(s + p)⊗t₁ᵤ pseudo-Jahn–Teller model: lowest level of a sector

A level |s⟩ (σz = −1) and three degenerate levels |i⟩ (σz = +1) are mixed by three degenerate vibrations aᵢ. Their number of quanta, N = Σaᵢ†aᵢ, has no cut-off, and in units of one quantum
H = N + 0.5σz + 0.2Σᵢ(|s⟩⟨i| + |i⟩⟨s|)(aᵢ + aᵢ†).
Enclose the lowest energy E among the states that H connects to |s⟩ with no quanta.

Bounds are rounded outwards (lower ones down, upper ones up). Gaps, misses and percentage errors come from the printed numbers.

Rotations and reflections leave one state for each N: (Σaᵢ†²)ʲ on the starting state for N = 2j, and Σaᵢ†|i⟩⟨s| on that for N = 2j+1. Raising an |s⟩ state gives Σaᵢaᵢ† = N + 3 as the squared norm, and lowering it gives N. In this chain d(n) = ⟨n|H|n⟩ and β(n) = ⟨n−1|H|n⟩², counting sites from 0.
d(2j) = 2j − 0.5, β(2j) = 0.04(2j).
d(2j+1) = (2j+1) + 0.5 = 2j + 1.5, β(2j+1) = 0.04(2j+3).
Thus d = −0.5, 1.5, 1.5, 3.5, 3.5, 5.5, 5.5, 7.5, … and β = 0, 0.12, 0.08, 0.2, 0.16, 0.28, 0.24, 0.36, ….

For any weight q > 0, a link can lower the energy by at most qψ(n)² + (β/q)ψ(n−1)², by a completed square. So H ≥ diag R, with R(n) = d(n) − q(n) − β(n+1)/q(n+1) and q(0) = 0. The weights q(2j) = 0.64(2j) and q(2j+1) = 0.64(2j+3) give
R(2j) = 2j − 0.5 − 0.64(2j) − 0.0625 = 0.72j − 0.5625,
R(2j+1) = 2j + 1.5 − 0.64(2j+3) − 0.0625 = 0.72j − 0.4825.
So R = −0.5625, −0.4825, 0.1575, 0.2375, 0.8775, … and E ≥ R(0) = −0.5625.

Now keep sites 0 to 3 exact. Beyond site 3, R(n) ≥ R(4) = 0.8775 ≥ x = −0.5596, so there the pivots of H − x, eliminated inwards by p(n) = d(n) − x − β(n+1)/p(n+1), are at least q(n). From q(4) = 2.56, rounding down:
p(3): 4.0596 − 0.16/2.56 → 3.9971
p(2): 2.0596 − 0.2/3.9971 → 2.0095
p(1): 2.0596 − 0.08/2.0095 → 2.0197
p(0): 0.0596 − 0.12/2.0197 → 0.0001
All are positive, so E ≥ −0.5596. The state ψ = (100, −17, 2) has Σψ² = 10293 and Σdψ² = −5000 + 433.5 + 6 = −4560.5, and the links subtract 2(1700√0.12 + 34√0.08) ≥ 1197, so ⟨H⟩ ≤ (−4560.5 − 1197)/10293 ≤ −0.5593.

The coupling lowers the level by S = d(0) − E ≈ 0.0594. Each row is a separate certificate, whose pivots keep more digits than the worked ones.
last site kept | lower (pivots) | upper (chain cut there) | gap/S | time
1 | −0.5601 | −0.5583 | 0.030 | 2 ms
2 | −0.559425 | −0.559389 | 6.1e-4 | 3 ms
3 | −0.55941759 | −0.55941714 | 7.6e-6 | 3 ms
4 | −0.5594174222 | −0.5594174177 | 7.6e-8 | 3 ms

The bound −0.5625 misses by 5.2% of S, of which 88% is ⟨R⟩ − R(0) and 12% the dropped squares. Uncertified, ⟨N⟩ ≈ 0.0297 and ⟨σz⟩ ≈ −0.943.

Second-order perturbation theory about site 0 gives −0.5 − 0.12/2 ≈ −0.56000, which is too low by 0.98% of S. Fourth order adds (0.12/2²)(0.12/2 − 0.08/2) ≈ 0.00060, and the sum, −0.55940, is too high by 0.029% of S.

With the couplings scaled by λ, new round weights, and the miss and S taken from each row's upper bound:
λ | bound from the least R | E | its miss/S
0.25 | −0.504000 | [−0.503748, −0.503747] | 6.8%
0.5 | −0.51600 | [−0.51497, −0.51496] | 7.0%
1.5 | −0.6440 | [−0.6322, −0.6321] | 9.0%
2 | −0.7500 | [−0.7315, −0.7314] | 8.0%
3 | −1.0625 | [−1.0016, −1.0015] | 12%